Building the Kantorovich potential of six electrons on 6 sites of a Lieb lattice

A finite lattice model has six electrons, at most two per site. The sites are A (0,0), B (1,0), C (2,0), D (3,0), E (2,1), F (2,2):

  A B C D
      E
      F

The softened Coulomb pair energy 500/√(r² + 9) is rounded to w = 158, 151, 139, 134, 121, 118 at squared distances r² = 1, 2, 4, 5, 8, 9. A pair on one site has w = 167. The mean occupations are ρ = A 0.4, B 0.75, C 1.5, D 0.75, E 1.1, F 1.5. A plan is a mixture of configurations (lists of occupied sites) with these means, and V is the least mean repulsion of any plan. No quantum state with these occupations has less.

The pair energies are
    A   B   C   D   E   F
A 167 158 139 118 134 121
B     167 158 139 151 134
C         167 158 158 139
D             167 151 134
E                 167 158
F                     167

Given any potential u on the sites, call a configuration's repulsion minus its sum of u its net energy. If c is the lowest of the 141 net energies, averaging gives V ≥ c + Σ u_i ρ_i. Start from the Hartree potential Σ_j w_ij ρ_j, rounded: u = A 811, B 897, C 925, D 881, E 938, F 882. The lowest are ACDEEF, BBDEEF, with c = 2178 − 811 − 925 − 881 − 938 − 938 − 882 = −3197, so V ≥ −3197 + 5400.2 = 2203.2.

If every lowest configuration has at most k electrons in a set S, but ρ(S) > k, raising u on S by δ gains δ(ρ(S) − k), until a fuller configuration ties. Each step scans many sets for an S with a large gain. It lists the configurations that are lowest, then one that ties with them soonest and its present net energy. A site written twice counts double, and is raised by 2δ.
1. S = C has ρ = 1.5 but gets at most 1 from ACDEEF, BBDEEF. BCCDFF has 2 there, at 2197 − 897 − 925 − 925 − 881 − 882 − 882 = −3195, so δ = 2. Now u = (811, 897, 927, 881, 938, 882), c = −3199, V ≥ 2204.2.
2. S = ABCEF has ρ = 5.25 but gets 5 from ACDEEF, BCCDFF. BCCEEF has 6 there, at 2312 − 897 − 927 − 927 − 938 − 938 − 882 = −3197, so δ = 2. Now u = (813, 899, 929, 881, 940, 884), c = −3209, V ≥ 2204.7.
3. S = AB has ρ = 1.15 but gets 1 from ACDEEF, BCCDFF, BCCEEF. BBCDFF has 2 there, at 2168 − 899 − 899 − 929 − 881 − 884 − 884 = −3208, so δ = 1. Now u = (814, 900, 929, 881, 940, 884), c = −3210, V ≥ 2204.85.
4. S = AABCEFF has ρ = 7.15 but gets 7 from ACDEEF, BBCDFF, BCCDFF, BCCEEF. ACCDFF has 8 there, at 2112 − 814 − 929 − 929 − 881 − 884 − 884 = −3209, so δ = 1. Now u = (816, 901, 930, 881, 941, 886), c = −3217, V ≥ 2205.

The lowest configurations can now be mixed into ρ, and such a plan attains the bound:
probability | configuration | repulsion | sum of u
0.35 | ACDEEF | 2178 | 5395
0.2 | BCCDFF | 2197 | 5414
0.15 | BBCDFF | 2168 | 5385
0.15 | BCCEEF | 2312 | 5529
0.1 | BCCEFF | 2257 | 5474
0.05 | ACCDFF | 2112 | 5329
Hence V = 0.35·2178 + 0.2·2197 + 0.15·2168 + 0.15·2312 + 0.1·2257 + 0.05·2112 = 2205, which is 495.33 below the mean field, ½Σ_ij w_ij ρ_i ρ_j = 2700.33. Relative to that 495.33, the gap was 0.36% initially, 0.16% after step 1, 0.061% after step 2 and 0.030% after step 3.

Since c doesn't depend on ρ, the same u is a tangent bound for every other density:
charge moved | tangent bound | exact | an optimal plan
0.15 from F to E | 2205 + 0.15·55 = 2213.25 | 2213.45 | 0.35 ACDEEF + 0.25 BCCEEF + 0.2 BCCDFF + 0.15 BBCDFF + 0.05 ACCDEF
0.3 from D to E | 2205 + 0.3·60 = 2223 | 2223.1 | 0.4 BCCEFF + 0.3 ACDEEF + 0.1 ACCEEF + 0.1 BBCDFF + 0.05 BBDEEF + 0.05 BCCEEF
0.4 from A to D | 2205 + 0.4·65 = 2231 | 2239.7 | 0.35 BCDEEF + 0.25 BCCDFF + 0.15 BCDDFF + 0.15 CCDEEF + 0.1 CCDEFF
0.45 from B to A | 2205 − 0.45·85 = 2166.75 | 2167.15 | 0.35 ACDEEF + 0.25 ACCDFF + 0.15 ACCEEF + 0.15 BBCDFF + 0.1 ACCEFF